Chiral Rabi model with a cross-Kerr term: bounds on ⟨b†b⟩

A doublet (σz = ±1, σ₊ = σ₋† = |↑⟩⟨↓|) couples to untruncated oscillators a and b. In units of a's quantum,
H = a†a + 0.5b†b + σz + 0.1a†a b†b + (aσ₊ + a†σ₋) + (b†σ₊ + bσ₋).
Enclose ⟨b†b⟩ in the lowest of the states that H connects to |0,0,↓⟩ (no quanta in a, none in b).

Bounds are rounded outwards (lower ones down, upper ones up), and pivots are rounded down. Widths come from the printed numbers.

aσ₊ annihilates |0,0,↓⟩, and b†σ₊ and a†σ₋ alternately generate |0,0,↓⟩, |0,1,↑⟩, |1,1,↓⟩, |1,2,↑⟩, |2,2,↓⟩, …. In this chain d(n) = ⟨n|H|n⟩ and β(n) = ⟨n−1|H|n⟩², counting sites from 0.
|j,j,↓⟩: d(2j) = j + 0.5j − 1 + 0.1j² = 0.1j² + 1.5j − 1, β(2j) = j.
|j,j+1,↑⟩: d(2j+1) = j + 0.5(j+1) + 1 + 0.1j(j+1) = 0.1j² + 1.6j + 1.5, β(2j+1) = j+1.
Thus d = −1, 1.5, 0.6, 3.2, 2.4, 5.1, 4.4, 7.2, … and β = 0, 1, 1, 2, 2, 3, 3, 4, ….

The lowest state is a trial state for H + εb†b, whose lowest level therefore obeys E(ε) ≤ E(0) + ε⟨b†b⟩. So E(0) is needed from above, and E(±ε) from below. The state ψ = (100, −44, 28, −10, 4, −1) has Σψ² = 12837 and Σdψ² = −10000 + 2904 + 470.4 + 320 + 38.4 + 5.1 = −6262.1, and the links subtract 2(4400√1 + 1232√1 + 280√2 + 40√2 + 4√3) ≥ 12182.9, so ⟨H⟩ ≤ (−6262.1 − 12182.9)/12837 ≤ −1.4368. Its own value of b†b, (1936 + 784 + 200 + 32 + 3)/12837 ≈ 0.230, is no bound.

For ε = 0.05, d(2j) = 0.1j² + 1.55j − 1 and d(2j+1) = 0.1j² + 1.65j + 1.55. For any weight q > 0, a link can lower the energy by at most qψ(n)² + (β/q)ψ(n−1)², by a completed square. So H ≥ diag R, with R(n) = d(n) − q(n) − β(n+1)/q(n+1) and q(0) = 0. The weights q(2j) = 1.6j and q(2j+1) = 1.6(j+1) give
R(2j) = 0.1j² + 1.55j − 1 − 1.6j − 0.625 = 0.1j² − 0.05j − 1.625,
R(2j+1) = 0.1j² + 1.65j + 1.55 − 1.6(j+1) − 0.625 = 0.1j² + 0.05j − 0.675.
Beyond site 5, R(n) ≥ R(6) = −0.875 ≥ x = −1.426, so there the pivots of H − x, eliminated inwards by p(n) = d(n) − x − β(n+1)/p(n+1), are at least q(n). From q(6) = 4.8, rounding down:
p(5): 6.676 − 3/4.8 → 6.051
p(4): 3.926 − 3/6.051 → 3.4302
p(3): 4.726 − 2/3.4302 → 4.1429
p(2): 2.076 − 2/4.1429 → 1.5932
p(1): 2.976 − 1/1.5932 → 2.3483
p(0): 0.426 − 1/2.3483 → 0.0001
All are positive, so E(0.05) ≥ −1.426.

For ε = −0.05, d(2j) = 0.1j² + 1.45j − 1 and d(2j+1) = 0.1j² + 1.55j + 1.45. The same q gives R(2j) = 0.1j² − 0.15j − 1.625 and R(2j+1) = 0.1j² − 0.05j − 0.775. Beyond site 5, R(n) ≥ R(6) = −1.175 ≥ x = −1.449, and from q(6) = 4.8:
p(5): 6.399 − 3/4.8 → 5.774
p(4): 3.749 − 3/5.774 → 3.2294
p(3): 4.549 − 2/3.2294 → 3.9296
p(2): 1.999 − 2/3.9296 → 1.49
p(1): 2.899 − 1/1.49 → 2.2278
p(0): 0.449 − 1/2.2278 → 0.0001
So E(−0.05) ≥ −1.449.

Hence ⟨b†b⟩ ≥ (−1.426 + 1.4368)/0.05 = 0.216 and ⟨b†b⟩ ≤ (−1.4368 + 1.449)/0.05 = 0.244. With more digits in the energies, and ⟨b†b⟩ ≈ 0.230 as the scale:
last site kept | ε | lower | upper | width/⟨b†b⟩
2 | ±0.1 | −0.11 | 2.12 | 9.7
2 | ±0.01 | −3.00 | 3.46 | 28
2 | ±0.001 | −32.1 | 32.5 | 281
5 | ±0.1 | 0.215 | 0.247 | 0.14
5 | ±0.01 | 0.221 | 0.239 | 0.078
5 | ±0.001 | 0.16 | 0.30 | 0.61
10 | ±0.1 | 0.216 | 0.246 | 0.13
10 | ±0.01 | 0.2285 | 0.2315 | 0.013
10 | ±0.001 | 0.22982 | 0.23013 | 0.0013

The curvature −E″(0) ≈ 0.30 adds about 0.30|ε| to the width at small ε, while errors in the energies are divided by |ε|. From the row with last site 10 and ε = ±0.001, 0.22982 ≤ ⟨b†b⟩ ≤ 0.23013.